Ising model on the square bilayer, with J₁, J₁′, J₂, J₂′, J₄ and h

The infinite square bilayer consists of the integer points (x, y, z) with z = 0 or 1, with metric R² = x² + y² + z². Each site has a spin σ = ±1, and H = Σ J σᵢσⱼ − Σ h σᵢ, counting each pair once, with couplings labelled by symmetry class.

class | R² | example | pairs per site
1 | 1 | (0,0,0) to (1,0,0), Δz = 0 | 2
1′ | 1 | (0,0,0) to (0,0,1), Δz = ±1 | 1/2
2 | 2 | (0,0,0) to (1,0,1), Δz = ±1 | 2
2′ | 2 | (0,0,0) to (1,1,0), Δz = 0 | 2
4 | 4 | (0,0,0) to (2,0,0) | 2

Bound the ground-state energy per site, E₀, for (J₁, J₁′, J₂, J₂′, J₄, h) = (4, 2, 1, −3, 2, 23), (3, −1, 1, 1, 1, 23), (10, 10, 1, 4, 2, 1), (6, −3, −5, 3, 6, 2), (−5, 2, 5, 4, 5, 6) and (5, −4, 4, 4, 5, 14).

With spatial averages M = ⟨σ⟩ and C = ⟨σᵢσⱼ⟩, the energy per site is E = 2J₁C₁ + (1/2)J₁′C₁′ + 2J₂C₂ + 2J₂′C₂′ + 2J₄C₄ − hM. An inequality that holds in every state of a small cluster can be averaged over all the cluster's symmetry images. That makes it a linear constraint on these moments in any configuration, periodic or not. Below, a, b, c, … are the values on a cluster's sites, in order, and brackets give the classes of their pairs. Each step adds a constraint that the last optimum violates, and minimizes E again. The steps were picked from a wider search, with the final certificate known.

For (4, 2, 1, −3, 2, 23), E = −23M + 8C₁ + C₁′ + 2C₂ − 6C₂′ + 4C₄. Term by term, E ≥ −44 at the moments (M, C₁, C₁′, C₂, C₂′, C₄) = (1, −1, −1, −1, 1, −1).
On the pair a (0,0,0), b (1,0,0) [in class 1], L₁ = ⟨(1−a)(1−b)⟩ = 1 − 2M + C₁ ≥ 0. It was −2 at the last optimum; now linear programming gives E ≥ −28 at (1, 1, −1, −1, 1, −1).
On (0,0,0), (2,0,0) [in class 4], L₂ = ⟨(1−a)(1−b)⟩ = 1 − 2M + C₄ ≥ 0. It was −2; now E ≥ −21 at (0, −1, −1, −1, 1, −1).
On the right triangle a (0,0,0), b (2,0,0), c (1,1,0) [ac, bc in class 2′; ab in 4], ⟨(a+b−c)²⟩ = 3 − 4C₂′ + 2C₄ ≥ 1, as the sum is odd, so L₃ = 1 − 2C₂′ + C₄ ≥ 0. It was −2; now E ≥ −20 at (1, 1, −1, −1, 1, 1).
On (0,0,0), (1,0,1) [in class 2], L₄ = ⟨(1−a)(1−b)⟩ = 1 − 2M + C₂ ≥ 0. It was −2; now E ≥ −16 at (1, 1, −1, 1, 1, 1).
On (0,0,0), (0,0,1) [in class 1′], L₅ = ⟨(1−a)(1−b)⟩ = 1 − 2M + C₁′ ≥ 0. It was −2; now E ≥ −15 at (0, −1, −1, −1, 0, −1).
On (0,0,0), (1,0,0), (2,0,0) [ab, bc in 1; ac in 4], (a+b+c)² ≥ 1 gives L₆ = 1 + 2C₁ + C₄ ≥ 0. It was −2; now E ≥ −44/3 at (1/3, −1/3, −1/3, −1/3, 1/3, −1/3).
On the square a (0,0,0), b (1,0,0), c (0,0,1), d (1,0,1) [ab, cd in 1; ac, bd in 1′; ad, bc in 2], ⟨(a+b+c+d−1)²⟩ = 5 − 8M + 4C₁ + 4C₁′ + 4C₂ ≥ 1, so L₇ = 1 − 2M + C₁ + C₁′ + C₂ ≥ 0. It was −2/3; now E ≥ −29/2 at (1/2, 0, 0, 0, 1/2, 0).
The certificate is E + 29/2 = (31/4)L₁ + L₂ + 3L₃ + (7/4)L₄ + (3/4)L₅ + (1/4)L₇, in which no term is negative. From above, a search of periodic cells suggests σ = −1 only where x − y + 2z ≡ 0 mod 4 (8-site cell). Per cell 8 of 16, 2 of 4, 8 of 16, 4 of 16 and 8 of 16 pairs are antiparallel, which matches the optimum, so E₀ = −29/2.
Relative to the ordering energy (a uniformly random configuration’s energy minus this one’s), 29/2, the gap went 203%, 93%, 45%, 38%, 10%, 3.4%, 1.1%, 0, and dropping one constraint reopens it to 107% (L₁), 10% (L₂), 24% (L₃), 24% (L₄), 10% (L₅) or 1.1% (L₇). For general couplings the multipliers are (4J₁ − J₁′ − 4J₂ − 2J₂′ − 4J₄ + h)/4 on L₁, J₂′ + 2J₄ on L₂, −J₂′ on L₃, (4J₂ + h − 4J₁ − J₁′ − 2J₂′ − 4J₄)/4 on L₄, (J₁′ + h − 4J₁ − 4J₂ − 2J₂′ − 4J₄)/4 on L₅ and (4J₁ + J₁′ + 4J₂ + 2J₂′ + 4J₄ − h)/4 on L₇. Varying J₂ alone, the proof holds for 3/4 ≤ J₂ ≤ 7/4. Below 3/4 the structure is beaten by σ = +1 everywhere, with moments (1, 1, 1, 1, 1, 1).

For (3, −1, 1, 1, 1, 23), E = −23M + 6C₁ − (1/2)C₁′ + 2C₂ + 2C₂′ + 2C₄. With L₁ to L₇, E ≥ −31/2 at (1, 1, 1, 1, −1, 1).
On (0,0,0), (1,1,0) [in class 2′], L₈ = ⟨(1−a)(1−b)⟩ = 1 − 2M + C₂′ ≥ 0. It was −2; now E ≥ −73/6 at (1/3, −1/3, 1, −1/3, −1/3, −1/3).
On the square a (0,0,0), b (1,0,0), c (0,1,0), d (1,1,0) [ab, ac, bd, cd in 1; ad, bc in 2′], ⟨(a+b+c+d−1)²⟩ = 5 − 8M + 8C₁ + 4C₂′ ≥ 1, so L₉ = 1 − 2M + 2C₁ + C₂′ ≥ 0. It was −2/3; now E ≥ −12 at (1/2, 0, 1, 0, 0, 0).
On the centred square a (0,−1,0), b (−1,0,0), c (0,0,0), d (1,0,0), e (0,1,0) [ac, bc, cd, ce in 1; ab, ad, be, de in 2′; ae, bd in 4], ⟨(a+b+c+d+e−2)²⟩ = 9 − 20M + 8C₁ + 8C₂′ + 4C₄ ≥ 1, so L₁₀ = 2 − 5M + 2C₁ + 2C₂′ + C₄ ≥ 0. It was −1/2; now E ≥ −119/10 at (3/5, 1/5, 1, 1/5, 1/5, 1/5).
The certificate is E + 119/10 = (28/5)L₁ + (9/5)L₂ + 2L₄ + (8/5)L₈ + (1/5)L₁₀ + (1/2)(1 − C₁′). Take σ = −1 only where 2x − y ≡ 0 mod 5 (10-site cell). Per cell 8 of 20, 0 of 5, 8 of 20, 8 of 20 and 8 of 20 pairs are antiparallel, which matches the optimum, so E₀ = −119/10.
Relative to the ordering energy, 119/10, the gap went 30%, 2.2%, 0.84%, 0, and dropping one constraint reopens it to 47% (L₁), 8.6% (L₂), 30% (L₄), 13% (L₈) or 0.84% (L₁₀). For general couplings the multipliers are (2J₁ − 8J₂ − 8J₂′ − 8J₄ + 2h)/5 on L₁, (6J₄ + h − 4J₁ − 4J₂ − 4J₂′)/5 on L₂, 2J₂ on L₄, (2J₂′ + 2h − 8J₁ − 8J₂ − 8J₄)/5 on L₈, (4J₁ + 4J₂ + 4J₂′ + 4J₄ − h)/5 on L₁₀ and −J₁′/2 on (1 − C₁′). Varying h alone, the proof holds for 19 ≤ h ≤ 24. Below 19 the structure is beaten by σ = −1 only where x − y ≡ 0 mod 3 (6-site cell), with moments (1/3, −1/3, 1, −1/3, 1/3, −1/3). Above 24 it is beaten by σ = +1 everywhere, with moments (1, 1, 1, 1, 1, 1).

For (10, 10, 1, 4, 2, 1), E = −M + 20C₁ + 5C₁′ + 2C₂ + 8C₂′ + 4C₄. With L₁ to L₁₀, E ≥ −30 at (−1, −1, −1, −1, −1, 1).
On (0,0,0), (1,0,0), (0,1,0) [ab, ac in 1; bc in 2′], (a+b+c)² ≥ 1 gives L₁₁ = 1 + 2C₁ + C₂′ ≥ 0. It was −2; now E ≥ −37/2 at (−1/2, 0, −1, −1, −1, −1).
On (0,0,0), (1,0,0), (0,0,1) [ab in 1; ac in 1′; bc in 2], (a+b+c)² ≥ 1 gives L₁₂ = 1 + C₁ + C₁′ + C₂ ≥ 0. It was −1; now E ≥ −84/5 at (−1/5, 0, −1, 0, −1, −1).
On the sites of L₃, (a+b+c)² ≥ 1 gives L₁₃ = 1 + 2C₂′ + C₄ ≥ 0. It was −2; now E ≥ −15 at (0, −1/3, −1, 1/3, −1/3, −1/3).
On a (0,−1,0), b (−1,0,0), c (1,0,0), d (0,1,0), e (0,0,1) [ae, be, ce, de in 2; ab, ac, bd, cd in 2′; ad, bc in 4], ⟨(a+b+c+d−e)²⟩ = 5 − 8C₂ + 8C₂′ + 4C₄ ≥ 1, so L₁₄ = 1 − 2C₂ + 2C₂′ + C₄ ≥ 0. It was −2/3; now E ≥ −14 at (0, −1/2, −1, 1/2, 0, 0).
The certificate is E + 14 = (5/2)L₆ + (1/2)L₇ + 5L₁₁ + (9/2)L₁₂ + (3/2)L₁₄. Take σ = −1 only where 2x + y + 2z ≡ 0, 1 mod 4 (8-site cell). Per cell 12 of 16, 4 of 4, 4 of 16, 8 of 16 and 8 of 16 pairs are antiparallel, which matches the optimum, so E₀ = −14.
Relative to the ordering energy, 14, the gap went 114%, 32%, 20%, 7.1%, 0, and dropping one constraint reopens it to 18% (L₆), 64% (L₁₁), 21% (L₁₂) or 7.1% (L₁₄). Dropping just L₇ costs nothing. The simpler choice of σ = −1 only where x + y + z ≡ 0 mod 2 (4-site cell) has moments (0, −1, −1, 1, 1, 1), so the certificate's nonzero term is L₁₄ = 2, and it lies (3/2)·2 = 3 above the lower bound.

For (6, −3, −5, 3, 6, 2), E = −2M + 12C₁ − (3/2)C₁′ − 10C₂ + 6C₂′ + 12C₄. With L₁ to L₁₄, E ≥ −15 at (1/4, −1/2, 1, 1, 1/2, 0).
On (0,0,0), (2,0,0), (1,0,1) [ac, bc in 2; ab in 4], (a+b−c)² ≥ 1 gives L₁₅ = 1 − 2C₂ + C₄ ≥ 0. It was −1; now E ≥ −27/2 at (1/5, −1/5, 1, 1/5, 0, −3/5).
The certificate is E + 27/2 = L₂ + 6L₆ + 3L₁₄ + 2L₁₅ + (3/2)(1 − C₁′). Take σ = −1 only where x − y ≡ 0, 1 mod 4 (8-site cell). Per cell 8 of 16, 0 of 4, 8 of 16, 8 of 16 and 16 of 16 pairs are antiparallel, and the moments are (0, 0, 1, 0, 0, −1), so E₀ = −27/2.
Relative to the ordering energy, 27/2, the gap went 11%, 0, and dropping one constraint reopens it to 3.0% (L₂), 44% (L₆), 9.9% (L₁₄) or 11% (L₁₅). The simpler choice of σ = −1 only where x − y − z ≡ 0 mod 3 (6-site cell) has moments (1/3, −1/3, −1/3, 1/3, 1/3, −1/3), so the certificate's nonzero terms are L₁₄ = 2/3 and 1 − C₁′ = 4/3, and it lies 3·(2/3) + (3/2)·(4/3) = 4 above the lower bound.

For (−5, 2, 5, 4, 5, 6), E = −6M − 10C₁ + C₁′ + 10C₂ + 8C₂′ + 10C₄. With L₁ to L₁₅, E ≥ −31 at (0, 1, −1, −1, 0, −1).
On the sites of L₆, (a−b+c)² ≥ 1 gives L₁₆ = 1 − 2C₁ + C₄ ≥ 0. It was −2; now E ≥ −20 at (0, 0, 0, −1, 0, −1).
On (1,0,0), (0,1,0), (0,0,1) [ac, bc in 2; ab in 2′], (a+b+c)² ≥ 1 gives L₁₇ = 1 + 2C₂ + C₂′ ≥ 0. It was −1; now E ≥ −31/2 at (0, 0, −1/2, −1/2, 0, −1).
On the sites of L₁₅, (a+b+c)² ≥ 1 gives L₁₈ = 1 + 2C₂ + C₄ ≥ 0. It was −1; now E ≥ −15 at (1/3, 1/3, −1/3, −1/3, −1/3, −1/3).
On the square a (0,−1,0), b (−1,0,0), c (1,0,0), d (0,1,0) [ab, ac, bd, cd in 2′; ad, bc in 4], ⟨(a+b+c+d−1)²⟩ = 5 − 8M + 8C₂′ + 4C₄ ≥ 1, so L₁₉ = 1 − 2M + 2C₂′ + C₄ ≥ 0. It was −2/3; now E ≥ −41/3 at (0, 1/3, −1, −1/3, −1/3, −1/3).
On the sites of L₁₀, ⟨(a+b−c+d+e)²⟩ = 5 − 8C₁ + 8C₂′ + 4C₄ ≥ 1, so L₂₀ = 1 − 2C₁ + 2C₂′ + C₄ ≥ 0. It was −2/3; now E ≥ −37/3 at (1/3, 1/3, −1/3, −1/3, 0, −1/3).
On a (1,0,0), b (0,1,0), c (2,1,0), d (1,2,0), e (0,0,1), f (2,0,1), g (1,1,1), add these lines, whose means follow the arrows:
  −(a + b + c + e + f + g) → −6M
  ae + af + ag + be + bg + cf + cg → 7C₂
  ab + ac + eg + fg → 4C₂′
  2ef + bc → 3C₄
  bf + ce − (de + df) → 0, in a further class 6, with R² = 6
Over 2⁷ states the least sum is −4, so L₂₁ = 4 − 6M + 7C₂ + 4C₂′ + 3C₄ ≥ 0. It was −4/3; now E ≥ −81/7 at (1/7, 1/7, −5/7, −1/7, 0, −5/7).
The certificate is E + 81/7 = (2/7)L₂ + L₅ + (15/7)L₁₆ + 3L₁₈ + (20/7)L₂₀ + (4/7)L₂₁. Take σ = −1 only at (0,−5,0), (0,−1,0), (−1,0,0), (0,0,0), (−3,1,0), (1,2,0), (0,3,0), (1,3,0), (0,4,0), (0,7,0), (1,7,0), (0,8,0), (0,−3,1), (−4,0,1), (−3,0,1), (1,0,1), (−5,1,1), (−1,1,1), (0,1,1), (0,2,1), (0,5,1), (1,5,1), (0,6,1), (1,6,1), with periods (2,−2,0), (7,7,0) (56-site cell). Per cell 48 of 112, 24 of 28, 64 of 112, 56 of 112 and 96 of 112 pairs are antiparallel, which matches the optimum, so E₀ = −81/7.
Relative to the ordering energy, 81/7, the gap went 168%, 73%, 34%, 30%, 18%, 6.6%, 0, and dropping one constraint reopens it to 12% (L₁₆), 12% (L₁₈), 12% (L₂₀) or 6.6% (L₂₁). Dropping just L₂ or L₅ costs nothing. As C₁ = 1/7 + (3/7)L₂ − (11/14)L₁₆ + (1/2)L₁₈ + (2/7)L₂₀ − (1/7)L₂₁, any configuration within ε of E₀ has 1/7 − (11/30)ε ≤ C₁ ≤ 1/7 + (3/2)ε.

For (5, −4, 4, 4, 5, 14), E = −14M + 10C₁ − 2C₁′ + 8C₂ + 8C₂′ + 10C₄. With L₁ to L₂₁, E ≥ −488/35 at (1/5, −1/5, 1, −1/7, 0, −3/5).
On a (0,−1,0), b (−1,0,0), c (0,0,0), d (1,0,0), e (0,1,0), f (0,0,1) [ac, bc, cd, ce in 1; cf in 1′; af, bf, df, ef in 2; ab, ad, be, de in 2′; ae, bd in 4], ⟨(a+b+2c+d+e−f)²⟩ = 9 + 16C₁ − 4C₁′ − 8C₂ + 8C₂′ + 4C₄ ≥ 1, so L₂₂ = 2 + 4C₁ − C₁′ − 2C₂ + 2C₂′ + C₄ ≥ 0. It was −4/35; now E ≥ −568/41 at (9/41, −9/41, 1, −7/41, 2/41, −23/41).
On a (−1,0,0), b (0,0,0), c (1,0,0), d (0,0,1) [ab, bc in 1; bd in 1′; ad, cd in 2; ac in 4], ⟨(a+b+c−d−1)²⟩ = 5 − 4M + 4C₁ − 2C₁′ − 4C₂ + 2C₄ ≥ 1, so L₂₃ = 2 − 2M + 2C₁ − C₁′ − 2C₂ + C₄ ≥ 0. It was −4/41; now E ≥ −96/7 at (1/5, −1/5, 31/35, −1/7, 0, −3/5).
The certificate is E + 96/7 = (37/14)L₆ + (3/14)L₁₉ + (12/7)L₂₁ + (5/14)L₂₂ + (23/14)L₂₃. Take σ = −1 only where 6x − y ≡ 0, 1, 4, 5, 8, 11 mod 14 (28-site cell). Per cell 32 of 56, 0 of 14, 32 of 56, 28 of 56 and 48 of 56 pairs are antiparallel, and the moments are (1/7, −1/7, 1, −1/7, 0, −5/7), so E₀ = −96/7.
Relative to the ordering energy, 96/7, the gap went 1.7%, 1.0%, 0, and dropping one constraint reopens it to 3.5% (L₆), 5.0% (L₂₁), 0.87% (L₂₂) or 1.0% (L₂₃). Dropping just L₁₉ costs nothing. The simpler choice of σ = −1 only where x − y ≡ 0 mod 3 (6-site cell) has moments (1/3, −1/3, 1, −1/3, 1/3, −1/3), so the certificate's nonzero terms are L₁₉ = 2/3 and L₂₂ = 2/3, and it lies (3/14)·(2/3) + (5/14)·(2/3) = 8/21 above the lower bound.

The searches whose results were kept took 0.6 s.